A moment bootstrap for the Kondo lattice model on the stub chain at n = 1

Spin-½ electrons move on an infinite one-dimensional lattice with sites A, B and C in each cell. Each site i also has a localized spin ½, labelled i′. Each cell's bonds, with the far end's cell offset in brackets, are of two types:
  α (backbone): A–B, B–A(1), with t = 1
  β (stubs): A–C, with t = 1.5
Coordination numbers are 3 for A, 2 for B, and 1 for C.

  H = −Σ_bonds t T_ij + Σ_sites J_K S_i·S_i′,

with T_ij = Σ_σ (c†_iσ c_jσ + h.c.), q_i = n_i − 1 and S_i the spin at i. Here J_K = −8. There is n = 1 electron per site, and e is the ground-state energy per site. Which families of operators raise the lower bound on e most?

Bounds on e are rounded outwards (lower ones down, upper ones up). Gaps and percentages come from the rounded bounds.

For any operators O_a, the matrix ⟨O_a† O_b⟩ is positive semidefinite. The expectation values (moments) of a ground state averaged over the symmetries of H, particle–hole included, obey this. So the least energy of all symmetric moments that do, and that have the given density, is a lower bound, which a sum of squares certifies. Sites are named by position, so B1 is site B of cell 1. The equations of motion
  [c↑(A1), H] = −[c↑(B0) + c↑(B1)] − 1.5 c↑(C1) − 4(S(A1′)·σ c(A1))↑,
  [c↑(B0), H] = −[c↑(A0) + c↑(A1)] − 4(S(B0′)·σ c(B0))↑,
  [c↑(C0), H] = −1.5 c↑(A0) − 4(S(C0′)·σ c(C0))↑
suggest which O to try, with σ the Pauli matrices.

Positive density matrices on single bonds, kept throughout, give e ≥ −3.29634. At that optimum the amplitudes g = ⟨c†_i↑ c_j↑⟩ around the unprimed orbital of site A have Σg² = 3 × 0.410² ≈ 0.504, above Pauli's limit ⟨n↑⟩(1 − ⟨n↑⟩) = 0.500 × 0.500 ≈ 0.250. Operators are taken from windows: those of radius 0 to 2, counted in bonds, around the sites A0 B0 hold 2, 5 and 8 sites. Taking as O every c_i and c†_i in the largest window gives −3.07436. That optimum has Σg² = 3 × 0.2806² ≈ 0.236. The orbital is empty, spin up, spin down or doubly occupied with probabilities 0.058, 0.442, 0.442 and 0.058, for which Cauchy–Schwarz allows 0.442(√0.058 + √0.058)² ≈ 0.103, so no state has these moments. Adding b_iσ = (2n_i,−σ − 1)c_iσ and S_i′ c_i gives −2.72013. With windows of radius 0, 1 and 2 this bound is −3.29634, −2.73327 and −2.72013.

Upper bounds come from trial states. Uncorrelated sites, filled at random so as to minimize just the on-site terms, have energy −2. A Fermi sea among frozen local spins (a net spin of 0.33 per site) gives e ≤ −2.57438. Matrix-product states of bond dimension 16, 40 and 100 give e ≤ −2.63543, −2.63596 and −2.63598, the last with Sᶻ = 1 per cell. A gap is the distance from a lower bound to −2.63598, relative to the energy −2 + 2.63598 = 0.63598 gained over the uncorrelated sites.

Each round now tries every remaining family and keeps the best. One-site operators fill the window of radius 2, and the others that of radius 1, which has 4 bonds. Here a pair i, j is a bond; a triple i, j, k is any three connected sites; l is two bonds from i. Adjoints and all spin components are included, and an index may be primed. A ground state also has ⟨[H, O]⟩ = 0, which is tried for number-conserving O of low degree whose equation needs no new moments. Each entry is the rise of the rounded lower bound, in percent of the distance 0.08415 from −2.72013 to the upper bound, and 0 stands for anything under 0.05.
family | new moments at first | round 1 | round 2 | round 3 | round 4 | round 5 | round 6
{n_i, n_i², S_i S_i′, S_i, c†_i c_j} | 167 | 0.3 | 0 | 0 | 0.3 | 0 | 0.2
{c_i c_i, c_i c_j} | 21 | 0.1 | 0 | 0 | 0.1 | 0 | 0
q_i c_j | 49 | 7.7 | 1.5 | 2.3 | 2.7 | kept | kept
S_i c_j | 168 | 55.2 | kept | kept | kept | kept | kept
c†_i c_j c_j | 48 | 4.6 | 1.6 | 2.4 | 2.2 | 1.1 | 1.3
S_i S_j | 142 | 0 | 4.4 | 2.3 | 1.5 | 1.3 | 1.3
{c†_i b_j, b†_i b_j} | 62 | 0 | 0 | 0 | 0 | 0 | 0
c†_i c_j c_k | 237 | 0 | 2.9 | 3.6 | kept | kept | kept
q_i c_l | 58 | 0 | 0 | 0 | 0.9 | 0.7 | 0.7
S_i c_l | 220 | 17.7 | 15.8 | kept | kept | kept | kept
⟨[H, O]⟩ = 0 | 0 | 0.9 | 0.7 | 2.2 | 2.2 | 1.7 | kept
Once S_i c_j is in, the gain from S_i S_j grows from 0% to 4.4%. Once S_i c_j is in, the gain from c†_i c_j c_k grows from 0% to 2.9%. Most of what q_i c_j offered in round 1 is also supplied by S_i c_j.

In the ladder each row adds to those above it. The last columns are some uncertified means at one optimum. Sums and limits use their unrounded values.
added | moments | largest matrix | seconds for this solve alone | lower bound | gap | S_i·S_i′ on A | S_i·S_i′ on B | S_i·S_i′ on C | T_ij on α | T_ij on β | Σg² | its Cauchy–Schwarz limit
bonds only | 64 | 10 | <0.1 | −3.29634 | 104% | 0.173 | 0.173 | 0.173 | 1.640 | 1.640 | 0.504 | 0.206
c_i | 68 | 10 | <0.1 | −3.07436 | 69% | 0.221 | 0.221 | 0.221 | 1.122 | 1.122 | 0.236 | 0.103
{b_i, S_i′ c_i} | 106 | 24 | <0.1 | −2.72013 | 13% | 0.179 | 0.219 | 0.212 | 0.751 | 1.187 | 0.159 | 0.198
S_i c_j | 274 | 40 | <0.1 | −2.67365 | 5.9% | 0.179 | 0.216 | 0.207 | 0.718 | 1.177 | 0.151 | 0.196
S_i c_l | 512 | 56 | 0.1 | −2.66034 | 3.8% | 0.180 | 0.216 | 0.207 | 0.706 | 1.167 | 0.147 | 0.197
c†_i c_j c_k | 809 | 80 | 0.6 | −2.65727 | 3.3% | 0.180 | 0.216 | 0.207 | 0.704 | 1.163 | 0.146 | 0.197
q_i c_j | 876 | 88 | 0.6 | −2.65499 | 3.0% | 0.179 | 0.216 | 0.207 | 0.704 | 1.159 | 0.146 | 0.197
⟨[H, O]⟩ = 0 | 876 | 88 | 0.7 | −2.65359 | 2.8% | 0.179 | 0.217 | 0.207 | 0.692 | 1.165 | 0.145 | 0.196
c†_i c_j c_j | 951 | 96 | 0.8 | −2.65246 | 2.6% | 0.179 | 0.217 | 0.207 | 0.692 | 1.165 | 0.145 | 0.196
all the others at once | 1681 | 104 | 2 | −2.65023 | 2.2% | 0.179 | 0.217 | 0.207 | 0.686 | 1.173 | 0.145 | 0.196
A spin with three neighbours has Σ_j S_i·S_j ≥ −1.25. In the row 'c_i', the unprimed orbital of site A holds a spin with probability 0.884, which allows −1.105, yet the sum is −1.373. The later rows respect this to 0.01 on that orbital.

From the bound −2.65246 after round 6, leaving out {b_i, S_i′ c_i} costs 0.04708; S_i c_j costs 0.04049; c_i costs 0.02025; S_i c_l costs 0.01360; c†_i c_j c_k costs 0.00350; ⟨[H, O]⟩ = 0 costs 0.00162; q_i c_j costs 0.00151; c†_i c_j c_j costs 0.00113.

The gap 0.01425 of the best bound splits among the terms of H by the difference of their uncertified means:
term | coefficient per site | mean in the bound | in the best trial state | part of the gap
S_i·S_i′ on A | −8/3 | 0.17872 | 0.17990 | −0.00315
S_i·S_i′ on B | −8/3 | 0.21683 | 0.21843 | −0.00427
S_i·S_i′ on C | −8/3 | 0.20679 | 0.20580 | 0.00264
T_ij on α bonds | −2/3 | 0.68623 | 0.64271 | 0.02901
T_ij on β bonds | −0.5 | 1.17299 | 1.19298 | −0.01000
These approximate parts add up to 0.01423.

Result: −2.65023 ≤ e ≤ −2.63598, a gap of 2.2%. The best mean-field energy found, −2.57438, is too high by 0.06160 to 0.07585.